Bounds on BeHe₂⁶⁺ (line with spacings R and 2R, R = 1 bohr) carried over from other molecules

Two electrons move in the continuum around fixed nuclei: He(1), Be and He(2) lie on a line in that order, with spacings R and 2R, where R = 1. In atomic units Ĥ = h₁ + h₂ + 1/r₁₂, with h = −∇²/2 − 2/r_He(1) − 4/r_Be − 2/r_He(2). Energies omit the nuclear repulsion, 8/1 + 8/2 + 4/3 ≈ 13.333. The point group is C∞v, of whose rotations about the z axis only multiples of 45° are used to sort the states. How well do certified results for other charges and sizes bound the energy E of its lowest singlet and triplet, with no new integral?

Bounds are rounded outwards (lower ones down, upper ones up), with L/κ and its weighted sum rounded down and the cost of missing charge up. Percentages come from the printed numbers.

Let another molecule have the certified lower bound L, and fit on some of these centres when enlarged κ times. Scaling gives κT − ΣZ/r + 1/r₁₂ ≥ L/κ with its charges Z, where T is the kinetic energy. From a library of solved molecules of comparable charge and size, a linear program picks some, with weights w that use no more repulsion than Ĥ has (Σw ≤ 1), and leave a share t = 1 − Σwκ ≥ 0 of T. If charges totalling z are missing once w is rounded down, they and tT are bounded like a hydrogenic atom, which costs z²/t for singlets and 5z²/(8t) for triplets. Then E is at least Σ wL/κ less that cost. Each row names a molecule, its charges and the centres that it is put on, and κ is the first two centres' distance here over that in the molecule (rounded up if irrational).

singlets of diatomics | L | κ | Z at He(1) | Z at Be | Z at He(2) | L/κ | w
Li₂⁴⁺ (3, 3) on He(1), Be | −13.512 | 1/1.25 = 0.8 | 3 | 3 | 0 | −16.890 | 2/3
C₂¹⁰⁺ (6, 6) on Be, He(2) | −44.857 | 2/1.25 = 1.6 | 0 | 6 | 6 | −28.036 | 1/12
C₂¹⁰⁺ (6, 6) on Be, He(2) | −43.354 | 2/1.5 = 4/3 | 0 | 6 | 6 | −32.516 | 0.25
weighted sum |  | 1 | 2 | 4 | 2 | −21.7254 | 1

No charge is missing, so E ≥ −21.7254.

singlets of up to three centres | L | κ | Z at He(1) | Z at Be | Z at He(2) | L/κ | w
BeLiH⁶⁺ (1, 4, 3) on He(1), Be, He(2) | −18.662 | 1/1 = 1 | 1 | 4 | 3 | −18.662 | 0.5
BeLiH⁶⁺ (3, 4, 1) on He(1), Be, He(2) | −21.130 | 1/1 = 1 | 3 | 4 | 1 | −21.130 | 0.5
weighted sum |  | 1 | 2 | 4 | 2 | −19.8960 | 1

No charge is missing, so E ≥ −19.8960. From above, the library's best singlet trial function for this shape, that of BeHeH⁵⁺ (2, 4, 1) on He(1), Be, He(2), with κ = 1, has T ≤ 13.426, 1/r₁₂ ≤ 2.146 and Σ1/r ≥ 2.178 at He(1), 7.253 at Be and 0.975 at He(2), so E ≤ 13.426 + (2.146 − 2·2.178 − 4·7.253 − 2·0.975) ≤ −19.746.

triplets of diatomics | L | κ | Z at He(1) | Z at Be | Z at He(2) | L/κ | w
Li₂⁴⁺ (3, 3) on He(1), Be | −12.860 | 1/1.25 = 0.8 | 3 | 3 | 0 | −16.075 | 0.075
BeLi⁵⁺ (4, 3) on Be, He(2) | −14.909 | 2/2.5 = 0.8 | 0 | 4 | 3 | −18.637 | 0.39
Be₂⁶⁺ (4, 4) on He(1), Be | −22.842 | 1/1 = 1 | 4 | 4 | 0 | −22.842 | 0.368
B₂⁸⁺ (5, 5) on He(1), He(2) | −29.508 | 3/2 = 1.5 | 5 | 0 | 5 | −19.672 | 0.06
NB¹⁰⁺ (7, 5) on Be, He(2) | −45.865 | 2/1.25 = 1.6 | 0 | 7 | 5 | −28.666 | 0.105
weighted sum |  | 0.998 | 1.997 | 3.992 | 1.995 | −21.0702 | 0.998

With z = 0.003 + 0.008 + 0.005 and t = 0.002, E ≥ −21.0702 − 0.0800 = −21.1502.

triplets of up to three centres | L | κ | Z at He(1) | Z at Be | Z at He(2) | L/κ | w
BHeH⁶⁺ (1, 5, 2) on He(1), Be, He(2) | −19.089 | 1/1 = 1 | 1 | 5 | 2 | −19.089 | 0.5
Li₂He⁶⁺ (3, 3, 2) on He(1), Be, He(2) | −15.237 | 1/1 = 1 | 3 | 3 | 2 | −15.237 | 0.5
weighted sum |  | 1 | 2 | 4 | 2 | −17.1630 | 1

No charge is missing, so E ≥ −17.1630. From above, the library's best triplet trial function for this shape, that of BeHeH⁵⁺ (2, 4, 1) on He(1), Be, He(2), with κ = 1, has T ≤ 11.702, 1/r₁₂ ≤ 0.958 and Σ1/r ≥ 3.321 at He(1), 5.116 at Be and 0.850 at He(2), so E ≤ 11.702 + (0.958 − 2·3.321 − 4·5.116 − 2·0.850) ≤ −16.146.

Solving this system directly shows the losses. In brackets is each bound's distance from the direct upper bound, relative to the ionization energy (the ion's ground energy, from a separate trial function, less this level's upper bound: −11.032 + 19.750 = 8.718 for ¹Σ⁺, −11.032 + 16.156 = 5.124 for ³Σ⁺):

spin | direct enclosure | direct, without electron repulsion | carried lower bounds | carried upper bound
singlet | [−19.7500913, −19.7500787] | −22.082 (27%) | −21.7254 (23%), −19.8960 (1.7%) | −19.746 (0.047%)
triplet | [−16.157184, −16.156740] | −17.165 (20%) | −21.1502 (97%), −17.1630 (20%) | −16.146 (0.21%)

The carried bounds alone put the triplet at least 2.5830 above the singlet.